The transverse-field Ising model on a polyhedron of 3 triangles, 3 quadrilaterals and 1 pentagon, at Γ = 3

With Pauli matrices on 8 sites, H = C − Γ Σ Xᵢ and C = Σ J ZᵢZⱼ over 13 bonds:
J = 2 on 1–2, 6–8
J = 1 on 4–7, 7–8
J = −1 on 1–3, 1–8, 2–3, 2–5, 3–4, 3–7, 4–5, 5–6, 6–7
Bound the lowest energy E₀.

Bounds are rounded outwards (lower ones down, upper ones up), and the values g(b) are rounded down before they are summed. Errors come from the printed bounds.

C is least, −11, in 2 configurations, such as {2…7} down, which frustrates 1–3, 4–7. So −11 − 8×3 = −35 ≤ E₀ ≤ −24, the energy with every X = 1. Give each site half of its bonds' energy, of size at most ½Σ|J|. Xᵢ anticommutes with that, so E₀ ≥ −2×√(3² + 1.5²) − 6×√(3² + 2²) ≥ −28.342.

No off-diagonal element is positive, so E₀ ≥ min Hψ/ψ over configurations, for any ψ > 0 (Barta). Take ψ = r^(C/2) with r = 0.855. If flipping site i raises C by 2bᵢ, then Hψ/ψ = Σ g(bᵢ) with g(b) = −b/2 − 3×0.855ᵇ, which is at least −3.604 at b = 4, −3.376 at 3, −3.194 at 2, −3.065 at 1, −3 at 0, −3.009 at −1, −3.104 at −2, −3.3 at −3, −3.614 at −4. The worst configuration at each value of C:
C | configurations | down spins of the worst | Hψ/ψ
−11 | 2 | {2…7} | 3g(4) + g(3) + 3g(2) + g(1) ≥ −26.835
−9 | 4 | {2,3,5,6,7} | 4g(4) + g(2) + g(1) + g(0) + g(−1) ≥ −26.684
−7 | 20 | {2,4,5,6,7} | 3g(4) + g(3) + g(2) + g(0) + g(−1) + g(−2) ≥ −26.495
−5 | 14 | {2,3,4,6,7} | g(4) + 5g(2) + g(−1) + g(−3) ≥ −25.883
−3 | 46 | {3…7} | 2g(4) + g(2) + 2g(1) + g(0) + g(−2) + g(−4) ≥ −26.25
−1 | 50 | {3,5,6,7} | 3g(4) + 2g(−1) + 2g(−2) + g(−4) ≥ −26.652
1 | 34 | {1,2,4,5,6,7} | g(4) + g(3) + g(2) + g(0) + g(−1) + g(−2) + 2g(−4) ≥ −26.515
3 | 38 | {2,3,5} | g(4) + g(2) + g(−1) + 4g(−2) + g(−3) ≥ −25.523
5 | 24 | {1,2,7} | g(3) + g(1) + g(0) + 3g(−2) + 2g(−4) ≥ −25.981
7 | 18 | {1,2,4,6,7} | 2g(2) + g(0) + 2g(−3) + 3g(−4) ≥ −26.83
9 | 2 | {1,2,4,5,7} | g(1) + g(−1) + 3g(−2) + 3g(−4) ≥ −26.228
11 | 4 | {1,2,4,7} | g(−1) + 3g(−2) + g(−3) + 3g(−4) ≥ −26.463
So Barta's bound is E₀ ≥ −26.835.

The eigenvector certifies −25.57240 ≤ E₀ ≤ −25.57239. It has mean X ≈ 0.93, and weight ≈ 0.048 on the 2 minima of C. Optimized Barta and Rayleigh bounds, with sizes counted after symmetry, and errors from that upper end relative to the 1.57239 that it gains below −24:
  log ψ ∝ C (1 parameter): −26.829 (80%) and −25.541 (2.0%)
  a weight per bond (13 parameters): −26.176 (38%) and −25.552 (1.3%)
  + ZᵢZⱼ at distance 2 (28 parameters): −25.673 (6.4%) and −25.57213 (0.017%)
  + any function of each bᵢ (38 parameters): −25.607 (2.2%) and −25.57233 (<0.01%)
Minimizing ⟨H⟩ subject only to ⟨O†O⟩ ≥ 0 needs no enumeration. It gives −25.640 (4.3%; 92 moments) with O spanned by 1 and single Paulis, −25.640 (4.3%; 215 moments) with bond ZZ too and −25.5736 (0.077%; 1394 moments, 1 s) with all bond strings.

The two simple lower bounds at other fields, each retuned, with wC shared out among the sites and the rest bounded by C's minimum:
Γ | w | anticommutation ≥ | r | Barta ≥ | E₀ ≤
0.25 | 0.15 | −12.37 | 0.49 | −11.38 | −11.11
1 | 0.55 | −16.47 | 0.692 | −14.15 | −12.85
10 | 1 | −81.42 | 0.9516 | −80.91 | −80.47